The order of the low levels of two electrons on five charges 1/2 (trigonal bipyramid, R = 3 bohr)

Two electrons move in the continuum around fixed point charges: X(1) and X(2) are the poles of a trigonal bipyramid with every edge R, and X(3), X(4) and X(5) go round its equator, where R = 3. In atomic units Ĥ = h₁ + h₂ + 1/r₁₂, with h = −∇²/2 − (1/2)/r_X(1) − (1/2)/r_X(2) − (1/2)/r_X(3) − (1/2)/r_X(4) − (1/2)/r_X(5). Energies omit the Coulomb energy among the centres, 9·(1/4)/3 + (1/4)/4.899 ≈ 0.801. The point group is D3h, with X(1) at (0, 0, 2.45) and X(3) at (1.73, 0, 0) and the others placed by symmetry. Levels are numbered 1¹A₁′, 2¹A₁′, … in each sector. How much of their order can be proved?

Bounds are rounded outwards (lower ones down, upper ones up). Gaps come from the printed numbers.

The states of h below −0.156 are counted by the eigenvalues above 1 of its Birman–Schwinger kernel. Expanding that in 1425 Sturmians, with a bound on the rest, shows that eigenvalue number 30 is at most 0.939, so there are only 29: 6×a₁′ + 4×a₂″ + 6×e′ + 3×e″ + a₂′. Gaussian orbitals |i⟩ approximate those, and 2×a₁′ + e″ + e′ more allow for correlation. Bounds on their residuals prove h ≥ Σ eᵢ|i⟩⟨i| − 0.156(1 − P), where P projects on all 35. These are the main ones used below, with their radius about the centre of charge, their mean inverse distance from each kind of centre (which shows where they sit) and their e:

orbital | √⟨r²⟩ | ⟨1/r_X(1)⟩ | ⟨1/r_X(3)⟩ | e
1a₁′ | 2.22 | 0.40 | 0.49 | −0.8874
1a₂″ | 3.13 | 0.48 | 0.33 | −0.6201
1e′ | 3.08 | 0.30 | 0.43 | −0.5729
2a₁′ | 4.28 | 0.36 | 0.29 | −0.4205
3a₁′ | 4.8 | 0.27 | 0.25 | −0.3718

Without repulsion a configuration has its bare energy, the sum of its e. A state with an electron outside P is only known to lie above −0.8874 − 0.156 = −1.0434, a ceiling on every bound from these orbitals. Bazley's projection restores part of the repulsion: by Cauchy–Schwarz, 1/r₁₂ is at least the operator that is (Q r₁₂ Q)⁻¹ on a set Q of configurations and 0 elsewhere, so that replacement lowers every level. Here Q holds all 1225 products, and the true Ĥ in the same space gives upper bounds (29 s). Each gap is relative to the level's distance below the one-electron ion at −0.887.

level | leading configuration (uncertified) | its bare energy | lower | upper | gap
1¹A₁′ | (1a₁′)² 90% | −0.8874 − 0.8874 = −1.7748 | −1.406 | −1.394 | 2.4%
1³A₂″ | 1a₁′ 1a₂″ 95% | −0.8874 − 0.6201 = −1.5075 | −1.250 | −1.244 | 1.7%
1³E′ | 1a₁′ 1e′ 94% | −0.8874 − 0.5729 = −1.4603 | −1.196 | −1.190 | 2.0%
1¹A₂″ | 1a₁′ 1a₂″ 81% | −0.8874 − 0.6201 = −1.5075 | −1.168 | −1.152 | 6.0%
1¹E′ | 1a₁′ 1e′ 75% | −0.8874 − 0.5729 = −1.4603 | −1.128 | −1.116 | 5.2%
1³A₁′ | 1a₁′ 2a₁′ 66% | −0.8874 − 0.4205 = −1.3079 | −1.091 | −1.086 | 2.5%
2¹A₁′ | 1a₁′ 2a₁′ 65% | −0.8874 − 0.4205 = −1.3079 | −1.073 | −1.063 | 5.7%
3¹A₁′ | 1a₁′ 3a₁′ 70% | −0.8874 − 0.3718 = −1.2592 | −1.055 | −1.051 | 2.4%

The same calculation puts every other level at −1.049 or above, so exactly 4·1 + 1·2 + 2·3 + 1·6 = 18 states lie lower, counting each level's spin and spatial degeneracy. The proved order is 1¹A₁′ < 1³A₂″ < 1³E′ < 1¹A₂″ < 1¹E′ < 1³A₁′ < 2¹A₁′ < 3¹A₁′. Repulsion puts 1³E′ below 1¹A₂″, although 1a₁′ 1e′ starts 0.0472 above 1a₁′ 1a₂″.

Separate Temple–Lehmann bounds with correlated Gaussians narrow 1¹A₁′ to [−1.39702588, −1.39702023], 1³A₂″ to [−1.2459199, −1.2458544] and 1³E′ to [−1.191942, −1.191758].

Where one configuration makes up at least half of both a triplet and a singlet of the same symmetry, the best of these enclosures test Hund's rule. The means are those of the pure configuration in each spin:

configuration | levels | ⟨r₁₂⟩ | ⟨1/r₁₂⟩ | singlet − triplet | lower level
1a₁′ 1a₂″ | 1³A₂″, 1¹A₂″ | 4.06, 3.04 | 0.281, 0.424 | [0.0778544, 0.0939199] | triplet
1a₁′ 1e′ | 1³E′, 1¹E′ | 3.95, 3.07 | 0.290, 0.427 | [0.063758, 0.075942] | triplet
1a₁′ 2a₁′ | 1³A₁′, 2¹A₁′ | 4.52, 4.36 | 0.257, 0.320 | [0.013, 0.028] | triplet